Five quantum particles joined as a network of 7 bonds: bounds from springs

Five distinguishable particles of mass 1, except that numbers 4 and 5 have mass 2, move in the three-dimensional continuum at zero total momentum. They are bonded along 12, 15, 23, 24, 25, 34, 45, and H = Σpᵢ²/2mᵢ + Σ_bonds v(r), with ħ = 1. Bound the ground-state energy E for v = −1/r and v = r⁴.

Bounds are rounded outwards (lower ones down, upper ones up), and the constants in their formulas in the safe direction. Percentages come from the printed numbers.

If the kinetic energy is at least Σap², with each p conjugate to its bond, then E is at least the sum of the lowest levels e(a) of ap² + v. The naive split divides each particle's 1/2m equally among its bonds. Any springs kr²/2 on the bonds give a split that wastes nothing: if their ground state has ⟨r²⟩ = (3/2)D on a bond, then a = kD²/2 and p = Σₗ⟨rₗ·r⟩pₗ/⟨r²⟩ (optimized Hall–Post). In the tables D, a and e are rounded down in turn, and sums count each bond of a row. For k = 1 the normal modes' z = ω² solve (2z² − 8z + 7)(2z² − 14z + 21) = 0, and are 1.29, 2.18, 2.71, 4.82, so Σω = ΣD ≈ 6.454.
bonds | naive a | D | a
12, 23 | 1/4 + 1/8 = 3/8 | 1.07453 | 0.57730
15, 34 | 1/4 + 1/12 = 1/3 | 0.96011 | 0.46090
24, 25 | 1/8 + 1/12 = 5/24 | 0.82053 | 0.33663
45 | 1/12 + 1/12 = 1/6 | 0.74362 | 0.27648

For v = −1/r, scaling gives e(a) = −0.25/a. The best springs obey k ∝ 1/D^(3/2), solved by iteration (0.04 s) and rounded.
bond | naive e | e at k = 1 | tuned k | D | a | e
12 (×2) | −0.6667 | −0.4331 | 0.34 | 1.6811 | 0.4804 | −0.5204
15 (×2) | −0.7500 | −0.5425 | 0.42 | 1.4616 | 0.4486 | −0.5573
24 (×2) | −1.2000 | −0.7427 | 0.71 | 1.0317 | 0.3778 | −0.6618
45 | −1.5000 | −0.9043 | 1 | 0.8197 | 0.3359 | −0.7443
Summing over bonds gives E ≥ −6.7334 (naive), −4.3409 (k = 1) and −4.2233 (tuned k). Parabolas α + 0.289 kr²/2 that touch v lie above it, so envelope theory gives Σα + (3/2)Σω ≤ −5.6309 + 6.9839 × √0.289, and E ≤ −1.8764. A Gaussian with variances sD has ⟨H⟩ ≤ 1.7460/s − 5.0028/√s, so E ≤ −3.5836 at s = 0.487. Write it as exp(−ρ²/4s). Any function of this hyperradius ρ sees at most −0.58200∇² − 16.220/ρ in 12 dimensions, the operator that reproduces those terms, so E ≤ −3.7358. A sum of 50 Gaussians reaches −3.9554 (6.7 s).
Thus −4.2233 ≤ E ≤ −3.9554. Relative to the best upper bound, the three splits fall short by 70%, 9.7% and 6.8%, and the envelope misses by 53%. Tuning the springs closes 31% of the gap left at k = 1.

For v = r⁴, scaling gives e(a) ≥ 3.79967 a^(2/3). The best springs obey k ∝ D, solved by iteration (0.04 s) and rounded.
bond | naive e | e at k = 1 | tuned k | D | a | e
12 (×2) | 1.975 | 2.6343 | 1 | 1.10315 | 0.60846 | 2.7283
15 (×2) | 1.826 | 2.2671 | 0.91 | 1.00554 | 0.46005 | 2.2643
24 (×2) | 1.335 | 1.8387 | 0.81 | 0.89104 | 0.32155 | 1.7833
45 | 1.150 | 1.6125 | 0.75 | 0.83355 | 0.26055 | 1.5500
Summing over bonds gives E ≥ 11.422 (naive), 15.0927 (k = 1) and 15.1018 (tuned k). Parabolas α + 3.53 kr²/2 that touch v lie below it, so envelope theory gives Σα + (3/2)Σω ≥ −4.308 + 9.157 × √3.53, and E ≥ 12.896. A Gaussian with variances sD has ⟨H⟩ ≤ 2.2894/s + 101.09 s², so E ≤ 15.293 at s = 0.225. Functions of its hyperradius see at most −0.76314∇² + 0.60173 ρ⁴ in 12 dimensions, so E ≤ 15.222. A sum of 50 Gaussians reaches 15.161 (1.7 s).
Thus 15.1018 ≤ E ≤ 15.161. Relative to the best upper bound, the three splits fall short by 25%, 0.45% and 0.39%, and the envelope misses by 15%. Tuning the springs closes 13% of the gap left at k = 1.